Certifying the spin gap of a wheel with 8 spokes in the attractive Hubbard model

The nine sites have one orbital each, and the 16 bonds are 1–2–…–9, 1–8, 1–9, 2–9, 3–9, 4–9, 5–9, 6–9 and 7–9. The Hamiltonian is H = −t Σ hᵢⱼ + U Σ nᵢ↑nᵢ↓, where hᵢⱼ = Σσ (c†ᵢσ cⱼσ + h.c.) hops along a bond. Here t = 1 and U = −2, so energies are in units of t.

For five electrons in this finite lattice model, E(S) is the lowest energy with total spin S. Which spin lies lowest, and by how much?

Bounds are rounded outwards (lower ones down, upper ones up). Gaps and percentages come from the rounded numbers.

The one-electron levels are −4, −1.414 (twice), 0 (twice), 1.414 (twice) and 2 (twice), so five free electrons leave an open shell, with three in the two orbitals at −1.414.

S | multiplets | free electrons | E(S) ≤ (numerical eigenvector)
1/2 | 1,890 | −12.24 | −13.867
3/2 | 1,008 | −10.83 | −11.794
5/2 | 126 | −6.83 | −6.828

The trial states suggest Δ = E(3/2) − E(1/2) ≈ 2.073, but a positive lower bound on Δ needs a lower bound on E(3/2) above −13.867. We minimize ⟨H⟩ over moments for which ⟨A†B⟩ is a positive semidefinite matrix, and verify the dual solution in interval arithmetic. The sector enters as ⟨A†Z⟩ = 0 for Z = Σnᵢ − 5 and the total Sᶻ − S and S⁺, which annihilate a multiplet's top state. Operators that lead to an impossible sector are set to annihilate the state. Moments are averaged over the 16 permutations of the sites that preserve H. Rung 0 draws A and B from 1, cᵢσ, nᵢ, nᵢ↑nᵢ↓, cᵢ↑cᵢ↓ and the spins Sᵢ, and each later rung adds a family, all together with adjoints, spin-rotated images and i ↔ j.

rung | added | moments | seconds | E(1/2) ≥ | E(3/2) ≥ | Δ ≥ | Δ ≤
0 | – | 59 and 59 | 0.1 | −16.243 | −12.829 | 1.038 | 4.449
1 | nᵢ↓cᵢ↑ on the 9 sites | 81 and 81 | 0.2 | −14.415 | −11.960 | 1.907 | 2.621
2 | c†ⱼ↓cᵢ↑cᵢ↓ on the 16 bonds | 210 and 210 | 0.5 | −14.308 | −11.931 | 1.936 | 2.514
3 | nᵢcⱼ↑ on the 16 bonds | 391 and 391 | 1.5 | −14.105 | −11.847 | 2.020 | 2.311
4 | c†c and cc on all 36 pairs (the D, Q and G conditions) | 677 and 677 | 6.2 | −13.933 | −11.795 | 2.072 | 2.139
5 | c†ₖ↓cᵢ↑cᵢ↓ on the 20 pairs i, k two bonds apart | 972 and 972 | 12 | −13.912 | −11.795 | 2.072 | 2.118
6 | nᵢcₖ↑ on the 20 pairs i, k two bonds apart | 1144 and 1144 | 20 | −13.900 | −11.795 | 2.072 | 2.106
7 | Sᶻᵢcⱼ↑ + S⁻ᵢcⱼ↓ on the 16 bonds | 1556 and 1556 | 34 | −13.891 | −11.795 | 2.072 | 2.097

Rung 0 is the first to prove Δ > 0, and the last bracket is 1.2% as wide as the expected gap. For the other spins, a certified diagonalization gives E(5/2) ≥ −6.829. So the ground state is a doublet, and these bounds put every other spin at least 2.072 higher. Here the sectors are small enough for verified Cholesky factorizations of H − E. With the numerical eigenvectors they give −13.8675 ≤ E(1/2) ≤ −13.8674 and −11.7946 ≤ E(3/2) ≤ −11.7945, so 2.0728 ≤ Δ ≤ 2.0730. The differences of each rung's two lower bounds, 2.455, 2.377, 2.258, 2.138, 2.117, 2.105 and 2.096 from rung 1 on, are only estimates. At rung 7, a rotation-invariant mixture with only ⟨S²⟩ ≥ 15/4 has 729 moments and gives E(3/2) ≥ −11.917, a loss of 0.122. Keeping Sᶻ = 3/2 but dropping the condition on S⁺ gives −11.795, with no loss at these digits.

Some uncertified moments at rung 7, beside the symmetry-averaged trial states', are:

moment | S = 1/2, optimum | S = 1/2, trial | S = 3/2, optimum | S = 3/2, trial
⟨Sᶻ₁⟩ | 0.061 | 0.061 | 0.184 | 0.184
⟨Sᶻ₉⟩ | 0.012 | 0.011 | 0.031 | 0.031
⟨h₁₂⟩ | 0.827 | 0.831 | 0.676 | 0.676
⟨h₁₉⟩ | 0.659 | 0.661 | 0.661 | 0.661
electrons per orbital at −4.000 | 1.975 | 1.978 | 1.977 | 1.977
electrons per orbital at −1.414 | 1.447 | 1.455 | 0.999 | 0.999
electrons per orbital at 0.000 | 0.036 | 0.030 | 0.501 | 0.501
electrons per orbital at 1.414 | 0.018 | 0.016 | 0.006 | 0.005
electrons per orbital at 2.000 | 0.012 | 0.011 | 0.006 | 0.006

For other values of U the first rungs give these lower bounds on Δ.

U | E(1/2) ≤ | E(3/2) ≤ | difference | rung 1 | rung 2 | rung 3 | rung 4 | rung 5 | rung 6 | rung 7
−8 | −22.105 | −16.109 | 5.996 | 4.914 | 5.181 | 5.601 | 5.983 | 5.983 | 5.983 | 5.985
1 | −11.639 | −10.442 | 1.197 | 1.159 | 1.167 | 1.184 | 1.196 | 1.196 | 1.196 | 1.196
2 | −11.150 | −10.115 | 1.035 | 0.910 | 0.938 | 0.993 | 1.034 | 1.034 | 1.034 | 1.034
4 | −10.427 | −9.604 | 0.823 | 0.472 | 0.556 | 0.695 | 0.821 | 0.821 | 0.821 | 0.821
8 | −9.589 | −8.970 | 0.619 | −0.050 | 0.080 | 0.335 | 0.612 | 0.612 | 0.612 | 0.613
16 | −8.866 | −8.393 | 0.473 | −0.506 | −0.370 | 0.014 | 0.455 | 0.455 | 0.456 | 0.457